Certified correlations of a spin-(½, ½, ½, 3/2) Heisenberg strip with four sites and one triangle per cell

Each cell n ∈ ℤ has spins aₙ, bₙ, cₙ and dₙ of lengths ½, ½, ½ and 3/2 (ħ = 1), and

H = Σₙ [1.5 (aₙ·bₙ + bₙ·cₙ + cₙ·dₙ + dₙ·aₙ₊₁) + aₙ·cₙ].

Bound the mean of O = aₙ·cₙ, averaged over n, in every ground state, and then other correlations.

Bounds, including those on probabilities, are rounded outwards (lower ones down, upper ones up). Widths and probabilities come from the printed bounds.

The spectrum of O runs from −0.75 to 0.25. A matrix-product state of bond dimension χ = 32 has energy at most U = −4.30576 per cell. A ground state of H is a trial state for H + tΣₙO, so if that operator's energy is at least L(t), then t⟨O⟩ ≥ L(t) − U.

For t = 0.5, that operator is the sum of the translates of

K = 1.5 a₂·b₂ + 1.5 b₂·c₂ + 1.5 a₂·c₂ + 1.5 c₂·d₂ + 1.5 d₁·a₂.

The lowest sectors of K begin at −4.217 for total spin ½, −4.300 for 3/2 and −4.320 for 5/2. So ⟨O⟩ ≥ (−4.320 + 4.30576)/0.5 ≥ −0.029.

For t = −0.25, take

K = 0.25 a₁·b₁ + 1.25 a₂·b₂ + 1.25 b₁·c₁ + 0.25 b₂·c₂ + 0.375 a₁·c₁ + 0.375 a₂·c₂ + 1.5 c₁·d₁ + 1.5 d₁·a₂.

The lowest sectors of K begin at −4.357 for total spin ½, −4.314 for 3/2 and −4.276 for 5/2. So ⟨O⟩ ≤ (−4.357 + 4.30576)/(−0.25) ≤ 0.205.

Averaged over translations, any state's density matrix on the consecutive sites a₁, b₁, c₁, d₁, a₂, b₂, c₂, d₂, a₃ (written a₁…a₃) has equal marginals on its first and last five spins. Minimizing the energy over all such matrices, at round values of t picked with hindsight from the optimization below, gives:

t | L(t) | ⟨O⟩
−0.2 | −4.3188 | ≤ 0.066
−0.1 | −4.3121 | ≤ 0.064
−0.05 | −4.3091 | ≤ 0.067
0.05 | −4.3037 | ≥ 0.041
0.1 | −4.3015 | ≥ 0.042
0.2 | −4.2977 | ≥ 0.040

With t optimized for each side (in places only coarsely), and shown rounded, the interval closes as follows. Each row rests on separate certificates, which are not printed. Widths are fractions of the operator's spectral range.

best cluster tried of each length, by L(0) | L(0) | best t found (lower, upper) | ⟨O⟩ | width | time
d₁…d₂ | −4.347 | 0.64, −1.27 | −0.017 to 0.146 | 16% | 0.3 s
c₁…d₂ | −4.342 | 0.64, −1.12 | −0.017 to 0.139 | 16% | 0.2 s
a₁…c₂ | −4.3148 | 0.301, −0.29 | −0.031 to 0.091 | 12% | 0.2 s
a₁…d₂ | −4.3079 | 0.18, −0.20 | 0.031 to 0.074 | 4.3% | 0.6 s
a₁…a₃ | −4.30624 | 0.10, −0.10 | 0.043 to 0.063 | 2.0% | 6 s

Without any U, a₁…a₃ allows −0.75 to 0.25; with U = −2.781 (χ = 1), −0.617 to 0.25; with U = −4.283 (χ = 2), −0.018 to 0.117; with U = −4.30497 (χ = 4), 0.037 to 0.069.

The same method bounds other means. The last two columns, from the density matrix that gives L(0) and from the trial state, are uncertified.

operator | spectral range | proved on a₁…a₃ | width | at L(0) | trial state
aₙ·bₙ | 1 | −0.301 to −0.274 | 2.7% | −0.287 | −0.288
aₙ·cₙ | 1 | 0.043 to 0.063 | 2.0% | 0.053 | 0.055
cₙ·dₙ | 2 | −1.176 to −1.155 | 1.1% | −1.166 | −1.166
bₙ·dₙ | 2 | 0.594 to 0.620 | 1.3% | 0.607 | 0.608
cₙ·aₙ₊₁ | 1 | 0.2270 to 0.2326 | 0.56% | 0.2299 | 0.2297
aₙ·dₙ | 2 | −0.252 to −0.199 | 2.7% | −0.225 | −0.231
bₙ·aₙ₊₁ | 1 | −0.165 to −0.142 | 2.3% | −0.153 | −0.154
aₙ·aₙ₊₁ | 1 | 0.041 to 0.063 | 2.2% | 0.052 | 0.056
bₙ·bₙ₊₁ | 1 | 0.176 to 0.206 | 3.0% | 0.195 | 0.197

These averages over n have consequences. The spins aₙ and bₙ are entangled for at least some n, as −0.274 < −0.25, the limit for separable states, and form a singlet with mean probability 52.4 to 55.1%. The term aₙ·cₙ has a positive mean energy, at least 0.043. The spins cₙ and dₙ are entangled for at least some n, as −1.155 < −0.75.